Lower bounds from smaller clusters, for charges (+3, −4, +3, −2) of masses (3, 3, 2, 1)

Four point charges move in continuous three-dimensional space, with H = Σ pᵢ²/2mᵢ + Σᵢ<ⱼ qᵢqⱼ/rᵢⱼ and ħ = 1. Particles 1 to 4 have charges +3, −4, +3, −2 and masses 3, 3, 2, 1. E is the bottom of the spectrum, at zero total momentum. Labels such as 12 name groups of particles. Bound E by splitting H.

Bounds are rounded outwards (lower ones down, upper ones up). Gaps, and percentages of them, come from the printed numbers.

If H is split into pieces, E is at least the sum of their ground energies. An attraction −g/r with kinetic energy νk²/2, where the momentum k is conjugate to the separation, has the ground energy −g²/(2ν). An isolated pair has ν = 1/mᵢ + 1/mⱼ:
attracting pairs | g | ν | energy alone
12 | 12 | 2/3 | −108
14 | 6 | 4/3 | −13.5
23 | 12 | 5/6 | −86.4
34 | 6 | 1.5 | −12

Drop the repulsions (13, 24) and divide each particle's kinetic energy equally among its attractions. Rounded down, the pairs get ν₁₂ = 1/3; ν₁₄ = 2/3; ν₂₃ = 5/12; ν₃₄ = 0.75, so E ≥ −½[144/(1/3) + 36/(2/3) + 144/(5/12) + 36/0.75] = −439.80. Better, particle 1 gives all to 12; 2 gives 0.75 to 12 and 0.25 to 23; 3 gives all to 23; 4 gives 0.5 to 14 and 0.5 to 34. Then ν₁₂ = ν₂₃ = 7/12; ν₁₄ = ν₃₄ = 0.5, and E ≥ −½[2 × 144/(7/12) + 2 × 36/0.5] ≥ −318.86.

At zero total momentum p₁ can be eliminated, and any combination Σcₙpₙ with cⱼ − cᵢ = 1 (and c₁ = 0) is conjugate to the separation of i and j. A semidefinite program picks
k₁₂ = p₂ + 0.702p₃ + 0.502p₄, ν₁₂ = 0.626
k₁₄ = 0.102p₂ + 0.16p₃ + p₄, ν₁₄ = 0.694
k₂₃ = −0.205p₂ + 0.795p₃ + 0.196p₄, ν₂₃ = 0.754
k₃₄ = −0.038p₂ − 0.205p₃ + 0.795p₄, ν₃₄ = 0.713
To three decimals, Σνk² is 0.666p₂² + 0.833p₃² + 1.331p₄² + 0.667p₂·p₃ + 0.666p₂·p₄ + 0.666p₃·p₄, and twice the kinetic energy is 0.667p₂² + 0.833p₃² + 1.333p₄² + 0.667p₂·p₃ + 0.667p₂·p₄ + 0.667p₃·p₄. Unrounded, the latter minus the former is positive semidefinite. So E ≥ −½[144/0.626 + 36/0.694 + 144/0.754 + 36/0.713] ≥ −261.69.

A triple can also keep part of a repulsion. Each takes a positive part of the kinetic form, which fixes its three ν (rounded here, with their shares of the isolated values; the rest of each is spent in triples that lack that pair). Its energy is at least inf (hφ)/φ for its Hamiltonian h and any φ > 0 (Barta). Here log φ is a polynomial of 255 terms in compactified distances, and Bernstein expansions verify the infimum. With optimized shares:
124: potential −2.88/r₁₂ − 6/r₁₄ + 4.8/r₂₄, with ν₁₂ = 0.1719 (26%), ν₁₄ = 0.6851 (51%), ν₂₄ = 0.3934 (30%). Its pair 14 alone would have −26.27, and the triple is above −26.463.
123: potential −9.12/r₁₂ − 9.84/r₂₃ + 9/r₁₃, with ν₁₂ = 0.4943 (74%), ν₂₃ = 0.6167 (74%), ν₁₃ = 0.4610 (55%). Its pair 12 alone would have −84.13, and the triple is above −89.598.
234: potential −2.16/r₂₃ − 6/r₃₄ + 3.2/r₂₄, with ν₂₃ = 0.2132 (26%), ν₃₄ = 1.0595 (71%), ν₂₄ = 0.5469 (41%). Its pair 34 alone would have −16.99, and the triple is above −17.071.
No attraction goes to 134. So E ≥ −26.463 − 89.598 − 17.071 ≥ −133.14.

From above, 200 correlated Gaussians give E ≤ −128.65, in ball arithmetic. Relative to that energy:
pieces | E ≥ | gap | seconds
pairs, equal shares | −439.80 | 242% | –
pairs, tuned shares | −318.86 | 148% | –
pairs, mixed momenta | −261.69 | 103% | 0.04
triples | −133.14 | 3.5% | 69
Thus −133.14 ≤ E ≤ −128.65, from the row for triples. Triples close 97% of the gap that pairs leave.

The rest is uncertified. The triples' own trial energies add up to −132.31, so up to about 18% of their gap comes from bounding them, and the rest from the splitting. With the repulsions dropped, the best triples would give about −257. In the Gaussian state the repulsion is 55.8 (13) and 23.4 (24), or 60% of the pairs' gap of 133.04. Each triple's mean in that state exceeds its bound. The last column is the loss, relative to |E|, of the best splitting without that triple and its copies.
triple | mean | excess, over all copies | loss without it
124 | −24.873 | 1.590 | 10%
123 | −88.129 | 1.469 | 58%
234 | −15.650 | 1.421 | 6.0%

The relaxations' optimal ⟨1/r⟩, beside the Gaussian state's:
pairs | coupling | pairs' optimum | triples' optimum | Gaussians
12 | −12 | 19.2 | 15 | 16.0
13 | +9 | dropped | 5.6 | 6.20
14 | −6 | 8.65 | 3.7 | 3.03
23 | −12 | 15.9 | 9.0 | 8.83
24 | +8 | dropped | 3.0 | 2.93
34 | −6 | 8.42 | 4.0 | 3.30